A moment bootstrap for the extended Hubbard model on the square lattice of staggered dimers at n = 1/3

Spin-½ electrons move on an infinite two-dimensional lattice with sites A and B in each cell. Each cell's bonds, with the far end's cell offset in brackets, are of three types:
  α (dimers): A–B, with t = 1, V = −0.5
  β (between dimers): B–A(1,0), B–A(0,1), with t = 0.3, V = −0.15
  γ (between dimers): B–A(1,1), with t = 0.3, V = −0.15
Each site has four bonds.

  H = Σ_bonds [−t T_ij + V n_i n_j] + Σ_sites U d_i,

with T_ij = Σ_σ (c†_iσ c_jσ + h.c.), n_i = n_i↑ + n_i↓ and d_i = n_i↑ n_i↓. Here U = 2. There are n = 1/3 electrons per site, or 2/3 per cell, and e is the ground-state energy per site. Which families of operators raise the lower bound on e most?

Bounds on e are rounded outwards (lower ones down, upper ones up). Gaps and percentages come from the rounded bounds.

For any operators O_a, the matrix ⟨O_a† O_b⟩ is positive semidefinite. The expectation values (moments) of a ground state averaged over the symmetries of H obey this. So the least energy of all symmetric moments that do, and that have the given density, is a lower bound, which a sum of squares certifies. Sites are named by position, so B10 is site B of cell (1,0). The equation of motion
  [c↑(A11), H] = −0.3 [c↑(B00) + c↑(B01) + c↑(B10)] + 2 n↓(A11) c↑(A11) − c↑(B11) − 0.15 [n(B00) + n(B01) + n(B10)] c↑(A11) − 0.5 n(B11) c↑(A11)
suggests which O to try.

Positive density matrices on single bonds, kept throughout, give e ≥ −0.63334. At that optimum the amplitudes g = ⟨c†_i↑ c_j↑⟩ around a site have Σg² = 4 × 0.1667² ≈ 0.111, within Pauli's limit ⟨n↑⟩(1 − ⟨n↑⟩) = 0.167 × 0.833 ≈ 0.139. Operators are taken from windows: those of radius 0 to 3, counted in bonds, around the site A00 hold 1, 5, 13 and 25 sites. Taking as O every c_i and c†_i in the largest window gives −0.57656. That optimum has Σg² = 0.153² + 2 × 0.120² + 0.131² ≈ 0.069. The site is empty, spin up, spin down or doubly occupied with probabilities 0.688, 0.1455, 0.1455 and 0.021, for which Cauchy–Schwarz allows 0.1455(√0.688 + √0.021)² ≈ 0.138. Adding b_iσ = (2n_i,−σ − 1)c_iσ gives −0.55511. With windows of radius 0, 1, 2 and 3 this bound is −0.63334, −0.63334, −0.56318 and −0.55511.

Upper bounds come from trial states. Uncorrelated sites, filled at random so as to minimize just the on-site terms, have energy −19/360. A Hartree–Fock state with no appreciable local spins and about equal densities on all sites gives e ≤ −0.48941. Separate strips holding 5/6 of the bonds, in matrix-product states of bond dimension 50, give e ≤ −0.48301. A gap is the distance from a lower bound to −0.48941, relative to the energy −19/360 + 0.48941 ≈ 0.43663 gained over the uncorrelated sites.

Each round now tries every remaining family and keeps the best. One-site operators fill the window of radius 2, and the others that of radius 1, which has 4 bonds. Here a pair i, j is a bond; a triple i, j, k is any three connected sites; l is two bonds from i; ñ_i = n_i − 1; S is the spin. Adjoints and all spin components are included. The 4-site ρ is the density matrix of the sites B00 A01 B01 A11. A ground state also has ⟨[H, O]⟩ = 0, which is tried for number-conserving O of low degree whose equation needs no new moments. Trials above a size limit were skipped. Each entry is the rise of the rounded lower bound, in percent of the distance 0.06570 from −0.55511 to the upper bound, and 0 stands for anything under 0.05.
family | new moments at first | round 1 | round 2 | round 3 | round 4 | round 5 | round 6
{n_i, n_i², S_i, c†_i c_j} | 132 | 3.6 | 2.6 | 0 | 0.2 | 0 | 0
{c_i c_i, c_i c_j} | 41 | 0 | 0 | 0 | 0 | 0 | 0
ñ_i c_j | 147 | 15.3 | kept | kept | kept | kept | kept
S_i c_j | 147 | 7.2 | 9.7 | 4.4 | kept | kept | kept
c†_i c_j c_j | 144 | 3.9 | 4.1 | 0.8 | 0.3 | 0.3 | 0.3
S_i S_j | 7 | 0 | 0 | 0 | 0 | 0 | 0
c†_i c_j c_k | 945 | 0.1 | 9.3 | 3.3 | not tried | not tried | not tried
ñ_i ñ_j c_k | 641 | 0 | 2.3 | 0.9 | 0.4 | 0.3 | not tried
c_i c_j c_k | 86 | 0 | 0.1 | 0 | 0 | 0 | 0
ñ_i c_l | 231 | 0 | 11.3 | kept | kept | kept | kept
S_i c_l | 237 | 0 | 0.3 | 0.4 | 0.7 | kept | kept
4-site ρ | 478 | 13.0 | 5.8 | 0.9 | 0.6 | 0.4 | kept
⟨[H, O]⟩ = 0 | 0 | no equations | 0.5 | 0.2 | 0 | 0 | 0
Once ñ_i c_j is in, the gain from ñ_i c_l grows from 0% to 11.3%. Once ñ_i c_j is in, the gain from c†_i c_j c_k grows from 0.1% to 9.3%.

In the ladder each row adds to those above it. The last columns are some uncertified means at one optimum. Sums and limits use their unrounded values.
added | moments | largest matrix | seconds for this solve alone | lower bound | gap | d_i | T_ij on β | S_i·S_j on α | S_i·S_j on β | S_i·S_j on γ | Σg² | its Cauchy–Schwarz limit
bonds only | 26 | 4 | <0.1 | −0.63334 | 33% | 0.000 | 0.667 | 0.000 | 0.000 | 0.000 | 0.111 | 0.111
c_i | 59 | 25 | <0.1 | −0.57656 | 20% | 0.021 | 0.481 | −0.104 | −0.195 | −0.167 | 0.069 | 0.138
b_i | 137 | 50 | <0.1 | −0.55511 | 15% | 0.013 | 0.470 | −0.045 | −0.098 | −0.097 | 0.067 | 0.135
ñ_i c_j | 284 | 58 | 0.1 | −0.54507 | 13% | 0.008 | 0.450 | −0.042 | −0.050 | −0.054 | 0.064 | 0.132
ñ_i c_l | 508 | 70 | 0.3 | −0.53764 | 11% | 0.008 | 0.459 | −0.041 | −0.040 | −0.042 | 0.064 | 0.131
S_i c_j | 677 | 78 | 0.5 | −0.53476 | 10% | 0.010 | 0.458 | −0.030 | −0.020 | −0.022 | 0.064 | 0.133
S_i c_l | 912 | 90 | 0.8 | −0.53431 | 10% | 0.010 | 0.457 | −0.031 | −0.024 | −0.026 | 0.064 | 0.133
4-site ρ | 1336 | 90 | 3 | −0.53407 | 10% | 0.010 | 0.457 | −0.031 | −0.024 | −0.026 | 0.064 | 0.133
c†_i c_j c_j | 1497 | 98 | 3 | −0.53387 | 10% | 0.010 | 0.457 | −0.031 | −0.024 | −0.025 | 0.064 | 0.133
A spin with four neighbours has Σ_j S_i·S_j ≥ −1.5. In the row 'c_i', a site holds a spin with probability 0.291, which allows −0.437, yet the sum is −0.660. The later rows respect this to 0.01.

From the bound −0.53387 after round 6, leaving out c_i costs 0.04434; ñ_i c_j costs 0.00590; b_i costs 0.00389; ñ_i c_l costs 0.00230; S_i c_j costs 0.00215; S_i c_l costs 0.00031; 4-site ρ costs 0.00026; c†_i c_j c_j costs 0.00020.

The gap 0.04446 of the best bound splits among the terms of H by the difference of their uncertified means:
term | coefficient per site | mean in the bound | in the best trial state | part of the gap
d_i | 2 | 0.010 | 0.028 | 0.036
T_ij on α bonds | −0.5 | 0.613 | 0.629 | −0.008
n_i n_j on α bonds | −0.25 | 0.0618 | 0.0617 | 0.00003
T_ij on β bonds | −0.3 | 0.457 | 0.434 | 0.007
n_i n_j on β bonds | −0.15 | 0.103 | 0.088 | 0.002
T_ij on γ bonds | −0.15 | 0.477 | 0.435 | 0.006
n_i n_j on γ bonds | −0.075 | 0.098 | 0.088 | 0.001

Result: −0.53387 ≤ e ≤ −0.48941, a gap of 10%.